Moment hierarchy for the spin-1/2 Heisenberg model on a 1/4-depleted simple cubic lattice, J = (1, 1)

Spins 1/2 sit on an infinite simple cubic lattice with 1/4 of its sites removed. Its 3D cell has three sites (A, B, C), and B(1,0,0) is B shifted by (1,0,0) cells. Each cell's six bonds form two symmetry classes:
class 1, J₁ = 1: A–B, A–B(1,0,0), A–B(0,0,−1), A–B(1,0,−1) (making sheets)
class 2, J₂ = 1: A–C, A–C(0,1,0) (making chains)
H = Σ J Sᵢ·Sⱼ counts each bond once, with ħ = 1. Bound the ground-state energy per site, e.

Bounds and proved ranges are rounded outwards (lower ends down, upper ends up), and a tiny safety margin can shift even round values. Gaps and percentages come from the printed numbers.

Let c₁, c₂ be the means of ⟨S·S⟩ over each class. Then e = (4/3)c₁ + (2/3)c₂. Squares give a first bound. Their four-spin terms cancel by S×S = iS, and an unbonded pair is given its extreme S·S.
Let S be A's spin, and L₁ the sum over B, B(1,0,0), B(0,0,−1), B(1,0,−1) and L₂ the sum over C, C(0,1,0). For U = −4S − 0.5 L₁ − 0.5 L₂ + iS×(L₁ + L₂) and V = 2 + S·(L₁ + L₂),
  0 ≤ U†·U + V² = 16 + 14S·L₁ + 14S·L₂ + L₁² + 2L₁·L₂ + L₂².
On average S·L₁ = 4c₁, S·L₂ = 2c₂, L₁² ≤ 6, L₁·L₂ ≤ 2 and L₂² ≤ 2, so 56c₁ + 28c₂ ≥ −28.
Multiplying by 1/42 gives e ≥ −0.6667.

Any state bounds e from above. These repeat a unit along the given cell vectors, perhaps with commuting or disjoint gates on top, so that interval arithmetic can evaluate them on the infinite lattice.
optimized unit | repeated by | e ≤
three unentangled spins | (1,0,0) (0,1,0) (0,0,1) | −0.5 + 10⁻⁶
three spins with 6 commuting gates exp(−iθSᶻSᶻ), one a bond, in local axes | (1,0,0) (0,1,0) (0,0,1) | −0.6201
one 15-site cluster | (2,0,−1) (1,−1,1) (0,1,1) | −0.5793
one 15-site cluster joined by one 4-site, three 3-site and one 2-site gate | (2,0,−1) (1,−1,1) (0,1,1) | −0.6224

The matrix ⟨P†Q⟩ over any list of operators is positive semidefinite in every state. A ground state averaged over symmetries keeps its energy, so entries can be equated under translations and 16 point operations, and many vanish or coincide by spin symmetries and time reversal. Optimizing over the remaining entries, or moments, is a semidefinite program, whose dual certificate is verified in interval arithmetic. Lists are centred on A, B and C, with 1 included, and reach is the sum of an operator's sites' distances from the centre, in bonds. For example, with A, B, C as sites 0 to 2, the matrix's real part, summed over components, includes
P \ Q | S₀ | S₁ | S₂ | iS₀×S₁ | iS₀×S₂
S₀ | 3/4 | c₁ | c₂ | −c₁ | −c₂
S₁ | c₁ | 3/4 | ⟨S₁·S₂⟩ | c₁ | 0
S₂ | c₂ | ⟨S₁·S₂⟩ | 3/4 | 0 | c₂
iS₀×S₁ | −c₁ | c₁ | 0 | 3/8 − (1/2)c₁ | (1/2)⟨S₁·S₂⟩
iS₀×S₂ | −c₂ | 0 | c₂ | (1/2)⟨S₁·S₂⟩ | 3/8 − (1/2)c₂

rung | operators added (how many at each centre) | moments | e ≥ | relative gap to −0.6224 | uncertified c₁, c₂ | seconds
1 | Sᵢ to reach 1 (7+5+3) | 9 | −1.5001 | 141% | −0.750, −0.750 | <0.1
2 | Sᵢ to reach 4 (89+107+89) | 156 | −1.5001 | 141% | −0.750, −0.750 | 0.3
3 | Sᵢ·Sⱼ on bonds to reach 3 (20+24+12) | 191 | −0.9534 | 53% | −0.477, −0.477 | 0.3
4 | Sᵢ×Sⱼ on bonds to reach 5 (66+52+38) | 438 | −0.6792 | 9.1% | −0.323, −0.373 | 1
5 | rank-2 SᵢSⱼ on bonds to reach 3 (20+24+12) | 438 | −0.6792 | 9.1% | −0.323, −0.373 | 0.8
6 | products of spins two steps apart to reach 2 (75+66+33) | 856 | −0.6453 | 3.7% | −0.312, −0.344 | 2
7 | three-spin products to reach 2 (60+24+4) | 1219 | −0.6430 | 3.3% | −0.311, −0.342 | 3
8 | Sᵢ·Sⱼ on bonds to reach 5 (66+52+38); Sᵢ×Sⱼ on bonds to reach 7 (136+144+120); rank-2 SᵢSⱼ on bonds to reach 5 (66+52+38); three-spin products to reach 5 (180+280+124) | 4361 | −0.6395 | 2.7% | −0.309, −0.341 | 51
Rank 2 is the symmetric traceless part of the tensor product, and pairs two steps apart get all three products. Three-spin products live on connected triples, as Sᵢ(Sⱼ·Sₖ) and Sᵢ·(Sⱼ×Sₖ). The levels of a six-arm star require 4c₁ + 2c₂ ≥ −2, but rungs 1, 2, 3, 4 and 5 have −4.500, −4.500, −2.862, −2.038 and −2.038. Rung 6 has −1.936.

Starting from rung 7's −0.6430, each group of operators is either dropped or extended by one shell, and the extensions' gains were used to choose rung 8:
operators | e ≥ if dropped | next reach (how many) | moments | e ≥ if extended
Sᵢ | −0.6541 | 5 (191+159+139) | 1798 | −0.6428
Sᵢ·Sⱼ on bonds | −0.6430 | 5 (66+52+38) | 1416 | −0.6430
Sᵢ×Sⱼ on bonds | −0.6576 | 7 (136+144+120) | 1882 | −0.6424
rank-2 SᵢSⱼ on bonds | −0.6430 | 5 (66+52+38) | 1416 | −0.6430
products of spins two steps apart | −0.6469 | 4 (273+270+147) | 2538 | −0.6422
three-spin products | −0.6453 | 3 (116+104+44) | 1520 | −0.6411
Dropping Sᵢ×Sⱼ on bonds costs most, 0.0146 or 71% of that rung's gap. Of the extensions that were run, that of three-spin products gains most, 0.0019 or 9.2% of that rung's gap. Adding Sᵢ·Sⱼ on bonds gained 0.5467 at first, but none of that is lost by dropping them now.

Rung 8 raises the −0.6667 worked out above to −0.6395, with a separate certificate that isn't printed. So −0.6395 ≤ e ≤ −0.6224, which is 0.1224 to 0.1395 below the unentangled state's −0.5. Quantum Monte Carlo on 1152 sites at temperature 1/40 gives an uncertified −0.6310 ± 0.0001, 50% of the way from the lower bound to the upper. Minimizing and maximizing a mean under rung 7 and e ≤ −0.6224 bounds it too.
symmetry-averaged mean | rung 8, uncertified | best trial state | proved range
c₁ | −0.309 | −0.296 | −0.338 to −0.266
c₂ | −0.341 | −0.342 | −0.402 to −0.257
S·S on A–A(1,0,0) (2 steps) | 0.193 | not run | 0.099 to 0.236
S·S on A–A(0,1,0) (2 steps) | 0.183 | not run | 0.031 to 0.238
S·S on A–C(1,0,0) (3 steps) | −0.197 | not run | −0.264 to −0.071
S·S on A–B(−1,0,0) (3 steps) | −0.190 | not run | −0.259 to −0.077
S·S on A–A(1,1,0) (4 steps) | 0.166 | not run | not run

At other values of J₂, rung 7 and a state with commuting gates, its repeating unit and angles chosen afresh for each row, give these bounds, beside the rung's uncertified means:
J₂ | e ≥ | e ≤ | relative gap | c₁ | c₂ | S·S on A–A(1,0,0)
0.25 | −0.4947 | −0.4664 | 6.1% | −0.34 | −0.23 | 0.21
0.5 | −0.5376 | −0.5134 | 4.7% | −0.33 | −0.28 | 0.21
0.75 | −0.5879 | −0.5651 | 4.0% | −0.32 | −0.32 | 0.20
1.25 | −0.7016 | −0.6774 | 3.6% | −0.30 | −0.36 | 0.19
1.5 | −0.7628 | −0.7366 | 3.6% | −0.29 | −0.37 | 0.18
2 | −0.8907 | −0.8584 | 3.8% | −0.28 | −0.39 | 0.17